Two-sided bounds on the detachment energies of GeH₃⁻

GeH₃⁻ has three equal bonds from Ge, spaced evenly about the z axis at the polar angle ∠HGez, one of them in the yz plane. It has Ge–H = 1.63 Å and ∠HGez = 56°. Ĥ is the Coulomb Hamiltonian of 8 electrons (28 more are frozen) in 7 orbitals: 7a₁² 5e⁴ 8a₁² of Hartree–Fock (RHF) in aug-cc-pVDZ, and the 3 virtual combinations closest to the STO-3G space. Its rounded integrals define a finite-basis problem, not the continuum one. Energies are in eV, with totals counted from E(RHF) = −2077.050 Eh. The Fock levels are 7a₁ −12.55 (61% on Ge), 5e −5.58 (65% on H), 8a₁ −2.22 (83% on Ge), 6e 15.59 (66% on Ge) and 9a₁ 19.62 (55% on Ge). Percentages are uncertified weights of orbitals on sets of like atoms and, below, of vectors in excitations i → a of the RHF determinant (only the largest are listed).

ψ is the lowest of 260 ¹A′ states (in Cs). Bound the vertical detachment energies I₁ ≤ I₂ ≤ …, counted within each symmetry, to ²A′ and ²A″ states of GeH₃ in the same orbitals, with trial spaces of up to n + 1 holes and n particles (1h, 2h1p, …) and sharp floors under higher levels. Bounds are rounded outwards. Widths are taken from the printed bounds; other table entries, intermediate steps and diagnostics use unrounded values.

As exceptions, the intervals for I + ε and comparisons between bounds come from the printed numbers. In the tables, the Ritz value θ₁ is an upper bound, and so is rounded up.

A converged Temple bound fixes ψ's energy at −1.1002. Counted from there, Ritz values θ_j are upper bounds on I_j. Let W be the Gram matrix of their residuals, with W₁₁ = σ₁². Let β_m be level m + 1, rounded down after an untimed diagonalization and proved by a Cholesky factorization, so that I_(m+1) ≥ β_m. If θ_m < β_m, the eigenvalues of the m×m matrix θ_j δ_jk − W_jk/√((β_m − θ_j)(β_m − θ_k)) are lower bounds on I₁ to I_m (Lehmann; Temple for m = 1).

²A′ has 404 states, beginning with 94% 8a₁ hole, 92% 5e hole, 55% 7a₁ hole and 75% 8a₁² → 6e, and β₁ = 5.01, β₂ = 10.24 and β₃ = 11.81. The bare 8a₁ hole has θ = 2.225 + 1.100, and 26% of its variance is from 2h1p terms; its largest part is 24% 5e² 8a₁ → 6e². At 3h2p, θ₁ = 1.902, θ₂ = 5.075, W₁₁ = 2.316, W₂₂ = 2.793 and |W₁₂| = 0. Temple gives I₁ ≥ 1.902 − 2.316/(5.01 − 1.902) ≈ 1.15. For m = 2 the diagonal is 1.902 − 2.316/8.338 = 1.62 and 5.075 − 2.793/5.165 = 4.53, so I₁ ≥ 1.62 and I₂ ≥ 4.53.
space | size | ms | θ₁ | σ₁ | I₁ ≥ (m = 1) | I₁ ≥ (m = 2) | I₁ ≥ (m = 3) | I₂ without β₁ | I₃ without β₂
1h | 3 | 1 | 3.33 | 6.15 | −19.10 | −3.79 | – | [−2.14, 6.68] | ≤ 13.65
2h1p | 29 | 1 | 2.82 | 5.33 | −10.11 | −1.01 | −31.59 | [0.27, 5.84] | [1.73, 11.22]
3h2p | 127 | 3 | 1.91 | 1.52 | 1.15 | 1.62 | 1.61 | [4.53, 5.08] | [4.66, 10.59]
4h3p | 277 | 8 | 1.88 | 1.05 | 1.52 | 1.74 | 1.76 | [4.91, 5.03] | [9.63, 10.27]
5h4p | 375 | 14 | 1.8563 | 0.162 | 1.8479 | 1.8531 | 1.8535 | [5.0060, 5.0117] | [10.08, 10.25]
6h5p | 401 | 15 | 1.8560 | 0.0875 | 1.8535 | 1.8550 | 1.8552 | [5.0106, 5.0112] | [10.2423, 10.2457]
At 5h4p, m = 3 is 3.0 times as tight as Temple.

²A″ has 380 states, beginning with 92% 5e hole, 75% 8a₁² → 6e, 79% 5e 8a₁ → 6e and 66% 5e 8a₁ → 6e, and β₁ = 11.81, β₂ = 13.57 and β₃ = 13.81. The bare 5e hole has θ = 5.575 + 1.100, and 37% of its variance is from 2h1p terms; its largest part is 12% 5e³ → 6e². At 2h1p, Temple gives I₁ ≥ 5.834 − 4.947²/(11.81 − 5.834) ≈ 1.73.
space | size | ms | θ₁ | σ₁ | I₁ ≥ (m = 1) | I₁ ≥ (m = 2) | I₁ ≥ (m = 3)
1h | 1 | 0.9 | 6.68 | 6.11 | −0.59 | – | –
2h1p | 23 | 1 | 5.84 | 4.95 | 1.73 | −55.11 | –
3h2p | 117 | 2 | 5.08 | 1.67 | 4.66 | −2.65 | –
4h3p | 263 | 7 | 5.024 | 0.859 | 4.915 | 4.936 | 4.939
5h4p | 357 | 11 | 5.0117 | 0.195 | 5.0060 | 5.0071 | 5.0073
6h5p | 379 | 9 | 5.0112 | 0.0552 | 5.0106 | 5.0107 | 5.0107
At 5h4p, m = 3 is 1.3 times as tight as Temple. At 3h2p, m = 2 is 18 times looser than Temple.

The best bounds, including those from β, compare with Koopmans' theorem (ε is the Fock level, as rounded) as follows, for the distinct tabulated levels enclosed to within 2 eV:
state | largest part | I | width/I | Koopmans' −ε | I + ε
1 ²A′ | 94% 8a₁ hole | [1.8552, 1.8560] | 0.043% | 2.22 | [−0.3648, −0.3640]
2 ²A′ | 92% 5e hole | [5.0106, 5.0112] | 0.012% | 5.58 | [−0.5694, −0.5688]
3 ²A′ | 55% 7a₁ hole | [10.2423, 10.2457] | 0.033% | 12.55 | [−2.3077, −2.3043]